Two-sided bounds on the ionization energies of iminoborane

Iminoborane, HBNH, is linear, in the order H–B–N–H′ along z. It has B–H = 1.18 Å, B–N = 1.24 Å and N–H′ = 1.00 Å. Ĥ is the Coulomb Hamiltonian of 8 electrons (6 more are frozen) in 9 orbitals: 4σ² 5σ² 1π⁴ of Hartree–Fock (RHF) in cc-pVDZ, and the 5 virtual combinations closest to the STO-3G space. Its rounded integrals define a finite-basis problem, not the continuum one. Energies are in eV, with totals counted from E(RHF) = −80.300 Eh. The Fock levels are 4σ −19.87 (57% on N), 5σ −16.48, 1π −11.46 (72% on N), 2π 9.14 (73% on B), 6σ 12.63 (40% on B), 7σ 17.05 (39% on H′) and 8σ 34.34 (53% on B). Percentages are uncertified weights of orbitals on atoms and, below, of vectors in excitations i → a of the RHF determinant (only the largest are listed).

ψ is the lowest of 1436 ¹A₁ states (in C₂v). Bound the vertical ionization energies I₁ ≤ I₂ ≤ …, counted within each symmetry, to ²B₂ and ²A₁ states of HBNH⁺ in the same orbitals, with trial spaces of up to n + 1 holes and n particles (1h, 2h1p, …) and sharp floors under higher levels. Bounds are rounded outwards. Widths are taken from the printed bounds; other table entries, intermediate steps and diagnostics use unrounded values.

As exceptions, the intervals for I + ε and comparisons between bounds come from the printed numbers. In the tables, the Ritz value θ₁ is an upper bound, and so is rounded up.

A converged Temple bound fixes ψ's energy at −2.5412. Counted from there, Ritz values θ_j are upper bounds on I_j. Let W be the Gram matrix of their residuals, with W₁₁ = σ₁². Let β_m be level m + 1, rounded down after an untimed diagonalization and proved by a Cholesky factorization, so that I_(m+1) ≥ β_m. If θ_m < β_m, the eigenvalues of the m×m matrix θ_j δ_jk − W_jk/√((β_m − θ_j)(β_m − θ_k)) are lower bounds on I₁ to I_m (Lehmann; Temple for m = 1).

²B₂ has 1512 states, beginning with 93% 1π hole, 89% 1π² → 2π, 90% 1π² → 2π and 89% 1π² → 2π, and β₁ = 20.95, β₂ = 21.94 and β₃ = 23.53. The bare 1π hole has θ = 11.460 + 2.541, and 31% of its variance is from 2h1p terms; its largest part is 17% 1π³ → 2π². At 4h3p, θ₁ = 11.279, θ₂ = 21.039, W₁₁ = 2.210, W₂₂ = 6.115 and |W₁₂| = 0.8638. Temple gives I₁ ≥ 11.279 − 2.210/(20.95 − 11.279) ≈ 11.05. For m = 2 the diagonal is 11.279 − 2.210/10.661 = 11.07 and 21.039 − 6.115/0.901 = 14.25, and the coupling 0.8638/√(10.661×0.901) = 0.279, so I₁ ≥ 11.04 and I₂ ≥ 14.27.
space | size | ms | θ₁ | σ₁ | I₁ ≥ (m = 1) | I₁ ≥ (m = 2) | I₁ ≥ (m = 3) | I₂ without β₁
1h | 1 | 3 | 14.01 | 11.2 | −4.03 | – | – | –
2h1p | 21 | 8 | 12.60 | 7.89 | 5.15 | – | – | ≤ 23.96
3h2p | 156 | 9 | 11.46 | 3.80 | 9.93 | −111 | −14.12 | [10.10, 21.68]
4h3p | 546 | 33 | 11.28 | 1.49 | 11.05 | 11.04 | 11.09 | [18.18, 21.04]
5h4p | 1071 | 220 | 11.258 | 0.646 | 11.214 | 11.218 | 11.223 | [20.77, 20.97]
6h5p | 1407 | 600 | 11.2542 | 0.113 | 11.2528 | 11.2529 | 11.2531 | [20.941, 20.959]
At 6h5p, m = 3 is 1.3 times as tight as Temple. At 3h2p, m = 2 is 80 times looser than Temple.

²A₁ has 1568 states, beginning with 87% 5σ hole, 89% 4σ hole, 90% 5σ 1π → 2π and 94% 5σ 1π → 2π, and β₁ = 19.31, β₂ = 23.12 and β₃ = 23.76. The bare 5σ hole has θ = 16.478 + 2.541, and 21% of its variance is from 2h1p terms; its largest part is 35% 5σ 1π² → 2π². At 3h2p, Temple gives I₁ ≥ 15.742 − 3.389²/(19.31 − 15.742) ≈ 12.52.
space | size | ms | θ₁ | σ₁ | I₁ ≥ (m = 1) | I₁ ≥ (m = 2) | I₁ ≥ (m = 3) | I₂ without β₁
1h | 2 | 7 | 19.02 | 10.9 | −393 | −158 | – | [−10.15, 22.42]
2h1p | 28 | 13 | 17.80 | 10.1 | −49.15 | −5.34 | – | [3.20, 20.63]
3h2p | 170 | 16 | 15.75 | 3.39 | 12.52 | 13.88 | – | [14.38, 19.64]
4h3p | 568 | 44 | 15.68 | 2.91 | 13.34 | 14.52 | 14.60 | [18.73, 19.35]
5h4p | 1106 | 270 | 15.572 | 0.594 | 15.477 | 15.524 | 15.528 | [19.19, 19.33]
6h5p | 1452 | 850 | 15.570 | 0.302 | 15.544 | 15.557 | 15.558 | [19.3150, 19.3178]
At 6h5p, m = 3 is 2.2 times as tight as Temple.

The best bounds, including those from β, compare with Koopmans' theorem (ε is the Fock level, as rounded) as follows, for the distinct tabulated levels enclosed to within 2 eV:
state | largest part | I | width/I | Koopmans' −ε | I + ε
1 ²B₂ | 93% 1π hole | [11.2531, 11.2542] | 0.0098% | 11.46 | [−0.2069, −0.2058]
1 ²A₁ | 87% 5σ hole | [15.558, 15.570] | 0.077% | 16.48 | [−0.922, −0.910]
2 ²A₁ | 89% 4σ hole | [19.3150, 19.3178] | 0.014% | 19.87 | [−0.5550, −0.5522]
2 ²B₂ | 89% 1π² → 2π | [20.95, 20.959] | 0.043% | – | –